Replacing the long-range repulsion in the undecapentaenyl radical by a short-range lower bound

The molecule is C₁₁H₁₃, with the SMILES [CH2]C=CC=CC=CC=CC=C. Its 11 carbons, numbered in that order, have one π orbital each, and the 10 bonds are 1–2–…–11. The Hamiltonian is H = −t Σ hᵢⱼ + U Σ nᵢ↑nᵢ↓ + Σ Vᵢⱼ(nᵢ − 1)(nⱼ − 1), where hᵢⱼ = Σσ (c†ᵢσ cⱼσ + h.c.) hops along a bond. Here t = 2.4 eV and U = 8 eV. The geometry is idealized as flat, with bonds of 1.4 Å and 120° angles; 1–2–3–4, 2–3–4–5, 3–4–5–6, 4–5–6–7, 5–6–7–8, 6–7–8–9, 7–8–9–10 and 8–9–10–11 are trans. The last sum has each pair of atoms once. At r Å apart, Vᵢⱼ is the screened form U/(2√(1 + 0.6117r²)) rounded to 0.01 eV, which at the shortest distances gives 2.70 eV at 1.40 Å, 1.87 eV at 2.42 Å and 1.31 eV at 3.70 Å.

E₀ is the lowest energy of this finite Pariser–Parr–Pople model with 11 π electrons. How much of the repulsion can a short-range model keep, while staying below it as an operator?

Bounds are rounded outwards (lower ones down, upper ones up), and the uniform repulsion W is rounded down. Errors come from the printed numbers.

Up to one-body terms the repulsion is ½Σᵢⱼ Vᵢⱼnᵢnⱼ, with Vᵢᵢ = U. Its rows for inequivalent atoms are:
atom 1: 8.00, 2.70, 1.87, 1.31, 1.02, 0.82, 0.69, 0.59, 0.52, 0.46, 0.42
atom 2: 2.70, 8.00, 2.70, 1.87, 1.31, 1.02, 0.82, 0.69, 0.59, 0.52, 0.46
atom 3: 1.87, 2.70, 8.00, 2.70, 1.87, 1.31, 1.02, 0.82, 0.69, 0.59, 0.52
atom 4: 1.31, 1.87, 2.70, 8.00, 2.70, 1.87, 1.31, 1.02, 0.82, 0.69, 0.59
atom 5: 1.02, 1.31, 1.87, 2.70, 8.00, 2.70, 1.87, 1.31, 1.02, 0.82, 0.69
atom 6: 0.82, 1.02, 1.31, 1.87, 2.70, 8.00, 2.70, 1.87, 1.31, 1.02, 0.82

Put xᵢ = nᵢ − 1, so that Σxᵢ = 0; all eigenvalues below are on such neutral vectors. If V − W is positive semidefinite on them, dropping ½x·(V − W)x can only lower the energy. This is Onsager's argument, and it leaves the repulsion W and a one-body potential. The simpler model's ground state, tried in the full H, also gives an upper bound. A uniform on-site W can be as large as V's least eigenvalue, 4.856 eV, whose charge pattern is (0.11, −0.30, 0.42, −0.40, 0.25, 0.00, −0.25, 0.40, −0.42, 0.30, −0.11). With W = 4.85 eV, the dropped term's mean in H's numerical ground state is spread over V's eigenvectors as follows.

eigenvalue v | ⟨x²⟩ along it | ½(v − 4.85)⟨x²⟩
4.856 | 0.5302 | 0.002
4.858 | 0.5548 | 0.002
4.912 | 0.4937 | 0.015
5.031 | 0.4505 | 0.041
5.281 | 0.4247 | 0.092
5.673 | 0.3377 | 0.139
6.376 | 0.2284 | 0.174
7.396 | 0.1512 | 0.192
9.443 | 0.0874 | 0.201
12.524 | 0.0335 | 0.129

A small semidefinite program then chooses, for each of three ranges, a W that is positive semidefinite on neutral vectors and makes that mean nearly least, and V − W ⪰ 0 is checked exactly after rounding. The table has one entry of each symmetry class where some W isn't 0.

atom or pair | V | W on-site | W up to one bond | W up to two bonds
1 | 8.00 | 5.92 | 6.64 | 7.13
2 | 8.00 | 4.34 | 5.90 | 6.80
3 | 8.00 | 5.04 | 4.93 | 6.24
4 | 8.00 | 4.78 | 5.54 | 5.73
5 | 8.00 | 4.86 | 5.58 | 6.13
6 | 8.00 | 4.87 | 4.96 | 6.34
1–2 | 2.70 | 0 | 1.11 | 1.72
2–3 | 2.70 | 0 | 0.27 | 1.27
3–4 | 2.70 | 0 | 0.24 | 0.74
4–5 | 2.70 | 0 | 0.61 | 0.75
5–6 | 2.70 | 0 | 0.28 | 1.06
1–3 | 1.87 | 0 | 0 | 0.71
2–4 | 1.87 | 0 | 0 | 0.27
3–5 | 1.87 | 0 | 0 | 0.22
4–6 | 1.87 | 0 | 0 | 0.26
5–7 | 1.87 | 0 | 0 | 0.43

Each interacting model's energy is certified by Barta's inequality in Lieb's cone of spin-reflection-positive states, in about 1.0 s. The best determinant found gives −17.667 eV, which is 1.969 eV above the last row's upper bound. Errors are measured from that bound, as shares of this correlation energy.

W | largest eigenvalue of V − W | dropped term's mean in H's state | Σ⟨nᵢ↑nᵢ↓⟩ in the simpler model | E₀ ≥ | E₀ ≤ | lower bound's error
none (Hartree) | 12.52 | 8.970 | 2.71 | −31.660 | −16.567 | 611%
uniform on-site | 7.67 | 0.987 | 1.79 | −20.720 | −19.517 | 55%
on-site | 7.60 | 0.847 | 1.77 | −20.569 | −19.532 | 47%
up to one bond | 6.04 | 0.540 | 1.73 | −20.214 | −19.592 | 29%
up to two bonds | 3.73 | 0.188 | 1.67 | −19.831 | −19.628 | 9.9%
all of V | 0.00 | 0.000 | 1.65 | −19.637 | −19.636 | –

Cutting V off in the fluctuations x, while keeping the one-body potential, isn't safe. Taking U alone or U and the bonds' Vᵢⱼ as W leaves least eigenvalues of −3.14 and −3.51 eV in V − W, and gives energies of about −15.968 and −19.464 eV, both above E₀.